Quantum energy of scalar vibrations on a three-dimensional net with coordination 2, 3, 5 and 6 at T = 1/2

The infinite net has sites A, B, C and D in each cell (r₁,r₂,r₃). The bonds are A–C, A–C(0,0,−1), B–C, B–D, B–D(0,0,−1), C–D, C–D(0,1,0), D–D(1,0,0) and their translates, where a bare letter means cell 0. Each site has one displacement u, with mass 1. Bonds have energy ½κ(u − u′)², with κ = 1 on every bond. With ħ and Boltzmann's constant 1, bound W, the excess of the quantum over the classical mean energy per mode.

Bounds are rounded outwards (lower ones down, upper ones up), and the gaps between them come from the printed numbers.

W is the mean of g = T(y coth y − 1), y = √x, over the eigenvalues x = ω² of D, the matrix of force constants. As a sum of 2Tx/(x + ν²) over Matsubara frequencies ν, g(x) has derivatives of alternating sign. The absolute entries of D map the site weights (1, 2, 3, 5) to (8, 19, 29, 50), at most 10 times as much, so x ≤ 10.

Summing the squares in a row of Dᵏ gives the diagonal of D²ᵏ.
At A, D²: 2² + 2×1² = 6; D⁴: 2×7² + 6² + 8×1² = 142; D⁶: 2×45² + 26² + 2×13² + 12² + 11² + 3×9² + 8² + 2² + 18×1² = 5658; D⁸: 2×293² + 142² + 2×129² + 113² + 97² + 2×64² + 62² + 46² + 31² + 4×19² + 2×18² + 4×17² + 3×16² + 15² + 2×14² + 2×13² + 14×2² + 40×1² = 267502.
At B, D²: 3² + 3×1² = 12; D⁴: 12² + 9² + 8² + 7² + 12×1² = 350; D⁶: 71² + 60² + 57² + 42² + 2×15² + 3×14² + 2×13² + 12² + 2×11² + 9² + 8² + 4×2² + 31×1² = 15608.
At C, D²: 5² + 5×1² = 30; D⁴: 30² + 11² + 10² + 3×7² + 12×1² = 1280; D⁶: 192² + 101² + 87² + 2×45² + 42² + 2×17² + 2×16² + 2×15² + 14² + 13² + 2×12² + 2×11² + 6×2² + 29×1² = 62936.
At D, D²: 6² + 6×1² = 42; D⁴: 42² + 2×12² + 11² + 10² + 9² + 8² + 20×1² = 2438; D⁶: 314² + 2×119² + 101² + 87² + 71² + 57² + 2×18² + 2×17² + 4×16² + 2×15² + 4×14² + 3×13² + 2×12² + 11² + 11×2² + 32×1² = 157454.

For k = 0, 1, …, the moments mₖ = ⟨xᵏ⟩ begin 1, 4, 45/2, 148, 2105/2, 7844, 60414, 477124. The means of (10 − x)xᵏ begin 6, 35/2, 77, 855/2, 2681, 18026.

A Gauss, Radau or Lobatto rule replaces the spectrum by a few weighted nodes with the same moments up to order K, fixing none, one or both ends of x's range as nodes. The others are the roots of a polynomial that is orthogonal under the weight which vanishes at those ends. The rule integrates a Hermite interpolant of g, whose remainder has one sign, so rules with a node at 0 give lower bounds and the others upper bounds.
K = 1: Lobatto gives (3/5) g(0) + (2/5) g(10), so W ≥ 0.434.
   Gauss gives g(4), so W ≤ 0.538.
K = 2: Radau gives (13/45) g(0) + (32/45) g(45/8), so W ≥ 0.502.
   Radau gives (72/85) g(35/12) + (13/85) g(10) ≈ 0.3489 + 0.1662, so W ≤ 0.516.
K = 3: Lobatto gives (89/440) g(0) + (125/176) g(22/5) + (7/80) g(10) ≈ 0 + 0.41257 + 0.09510, so W ≥ 0.5076.
   Gauss, from the roots of 26x² − 232x + 343, gives 0.58907 g(1.8706) + 0.41093 g(7.0525) ≈ 0.1642 + 0.3456, so W ≤ 0.5098.
K = 4: Radau, from the roots of 343x² − 3520x + 7109, gives 0.1050 g(0) + 0.57262 g(2.7641) + 0.322369 g(7.49831) ≈ 0 + 0.225217 + 0.283896, so W ≥ 0.50911.
   Radau, from the roots of 623x² − 4870x + 6209, gives 0.51111 g(1.6041) + 0.4512 g(6.213) + 0.037685 g(10) ≈ 0.12396 + 0.34447 + 0.04096, so W ≤ 0.50939.
K = 5: Lobatto, from the roots of 6209x² − 56000x + 94723, gives 0.07013 g(0) + 0.525266 g(2.25557) + 0.380297 g(6.76360) + 0.024305 g(10) ≈ 0 + 0.172976 + 0.309848 + 0.026415, so W ≥ 0.509239.
   Gauss, from the roots of 1493x³ − 21056x² + 82111x − 75648, gives 0.4133955 g(1.33512) + 0.3819136 g(4.70915) + 0.2046909 g(8.0589) ≈ 0.084720 + 0.234376 + 0.190190, so W ≤ 0.509286.
K = 6: Radau, from the roots of 25216x³ − 395563x² + 1796672x − 2105409, gives 0.04128 g(0) + 0.46190 g(1.8097) + 0.348328 g(5.52190) + 0.148487 g(8.35539) ≈ 0 + 0.124962 + 0.242614 + 0.141691, so W ≥ 0.509267.
   Radau, from the roots of 132862x³ − 1656151x² + 5605904x − 4563033, gives 0.3549190 g(1.196027) + 0.35003163 g(3.8929350) + 0.28113686 g(7.3762351) + 0.01391254 g(10) ≈ 0.0656816 + 0.1839125 + 0.2445597 + 0.0151204, so W ≤ 0.509275.

Gaps are relative to the last row's midpoint, W ≈ 0.509.
K | W ≥ | W ≤ | gap/W
6 | 0.5092672 | 0.5092742 | 0.0014%
7 | 0.5092693 | 0.5092706 | 0.00026%
8 | 0.50927005 | 0.50927024 | 3.7×10⁻⁵%
These rules and 16 exact moments took 0.1 s. The Wigner–Kirkwood series begins 2/3 − 1/4 + 148/945 − 421/3780 ≈ 0.4619. Over a range of T, K = 8 gives:
T | W ≥ | W ≤
2 | 0.162906 | 0.162907
1 | 0.306244 | 0.306245
1/2 | 0.509270 | 0.509271
1/4 | 0.698066 | 0.698142
1/8 | 0.8162 | 0.8174

Taking diagonal elements on D alone, with moments 1, 6, 42, 314, 2438, 19414, …, bounds its kinetic energy per coordinate: 0.610972113 ≤ ⟨p²/2m⟩ ≤ 0.610972197, where classically it is 1/4.